Sturmian bounds for H₆⁵⁺ as a piece of the face-centred cubic lattice

Nuclei 1–6, each of charge 1, are fixed at (0,0,0), (0,1,1), (1,1,0), (2,1,1), (3,1,0) and (3,2,1), in units of 2.5/√2. An electron in ℝ³, at distances r₁, …, r₆ from them, has H = −½Δ − 1/r₁ − … − 1/r₆ in atomic units. We enclose its ground energy E.

Bounds are rounded outwards (lower ones down, upper ones up), and the ratios Mv/v up for E's lower bound and down for its upper one. Gaps and percentages of −E come from the printed bounds.

The point group Ci makes the sites within {1,6}, {2,5} and {3,4} equivalent. The table gives the distances Rᵢⱼ, the potential of the other charges Zⱼ, and ⟨H⟩ (rounded up) in each nucleus's own 1s orbital. Distances, overlaps and matrices are shown rounded, but used unrounded.
site | to 1 | to 2 | to 3 | to 4 | to 5 | to 6 | Σ Zⱼ/Rᵢⱼ | 1s energy
1 | 0 | 2.5 | 2.5 | 4.33 | 5.59 | 6.61 | 1.36 | −1.84
2 | 2.5 | 0 | 2.5 | 3.54 | 5.59 | 5.59 | 1.44 | −1.92
3 | 2.5 | 2.5 | 0 | 2.5 | 3.54 | 4.33 | 1.71 | −2.18
Site 3 gives E ≤ −2.18, and merging all 6 units of charge gives E ≥ −18.

In the inner product of −½Δ + k²/2, k/rᵢ = Σₙ Pᵢₙ/n, where Pᵢₙ projects on the n² Sturmians of shell n about site i (hydrogen orbitals, all with exponent k). So H ≥ −k²/2 exactly when K = Σ ZᵢPᵢₙ/n is at most k (Birman–Schwinger). Past shell N, replacing 1/n by 1/(N+1) raises K and gives a lower bound on E, while replacing it by 0 gives an upper bound. As Σₙ Pᵢₙ = 1, either leaves a finite matrix.

For N = 1, K ≤ 3 + ½Σ ZᵢPᵢ₁, and that sum's nonzero eigenvalues are those of Mᵢⱼ = S(Rᵢⱼ)Zⱼ, with the overlap S(R) = (1+kR)e^(−kR). For a positive v, the top one lies between the least and greatest (Mv)ᵢ/vᵢ (Collatz–Wielandt). At k = 3.55, S(2.5) = 0.0014 and the rest are under 0.0005. With v = 1 the greatest ratio is 1.005. So K ≤ 3 + 1.005/2 ≤ 3.55, and E ≥ −6.30125.
For the upper bound, K ≥ Σ ZᵢPᵢ₁. At k = 1.37, S(2.5) = 0.144, S(3.54) = 0.046, S(4.33) = 0.018, S(5.59) = 0.0041 and S(6.61) = 0.0012. Here are M, with its columns summed over equivalent sites, and a v:
M | 1,6 | 2,5 | 3,4 | v | Mv/v
1 | 1.001 | 0.148 | 0.162 | 2 | 1.392
2 | 0.148 | 1.004 | 0.190 | 2 | 1.437
3 | 0.162 | 0.190 | 1.144 | 3 | 1.379
So K reaches 1.379 ≥ 1.37, and E ≤ −0.93845.

More shells, with k tuned, give these bounds in interval arithmetic. Only functions invariant under Ci are needed, as the ground state is positive.
N | functions | tail 6/(N+1) | lower | upper | gap/(−E) | time
1 | 3 | 3 | −6.14 | −0.95 | 221% | 10 ms
2 | 15 | 2 | −3.61 | −1.36 | 96% | 10 ms
3 | 42 | 3/2 | −2.76 | −1.74 | 43% | 10 ms
4 | 90 | 6/5 | −2.50 | −2.02 | 20% | 30 ms
6 | 273 | 6/7 | −2.384 | −2.285 | 4.2% | 70 ms
8 | 612 | 2/3 | −2.366 | −2.335 | 1.3% | 0.3 s
12 | 1950 | 6/13 | −2.3584 | −2.3497 | 0.37% | 7.3 s
From N = 8 to 12 the gap falls like N^−3.1. The upper bound passes site 3's −2.18 by N = 6. An uncertified Ritz calculation in 294 Gaussians gives −2.3551.

A cut only misprices the weight beyond it. Here, uncertified, are the N = 12 trial state's weights ⟨Pᵢₙ⟩ in percent, the Gaussians' ⟨1/rᵢ⟩ = −∂E/∂Zᵢ, and the same derivative of the N = 2 lower bound.
site | n=1 | 2 | 3 | 4 | 5 | 6 | n>6 | ⟨1/rᵢ⟩ | at N=2
1 | 2.5 | 6.9 | 16.6 | 23.6 | 19.6 | 13.0 | 17.8 | 0.337 | 1.06
2 | 4.5 | 10.2 | 20.7 | 26.0 | 18.8 | 10.0 | 9.8 | 0.390 | 1.08
3 | 27.7 | 26.2 | 20.9 | 15.2 | 6.5 | 1.4 | 2.1 | 0.705 | 1.30
So ⟨−½Δ⟩ ≈ −2.355 + 2×0.337 + 2×0.390 + 2×0.705 ≈ 0.51. Cutting only some sites from 8 shells to 2 drops the lower bound from −2.366 to −2.716 for {1,6} (15% of −E), −2.656 for {2,5} (12%) and −2.492 for {3,4} (5.4%).

Taking one nucleus away, with the others fixed, releases its repulsion less the rise in E:
removed | N | new E | repulsion lost | net energy released
1 | 8 | [−2.091, −2.069] | [1.3610, 1.3611] | [1.071, 1.103]
2 | 8 | [−2.057, −2.030] | [1.4406, 1.4407] | [1.112, 1.148]
3 | 8 | [−1.921, −1.885] | [1.7137, 1.7138] | [1.240, 1.286]
Losing nucleus 3 provably releases most among these.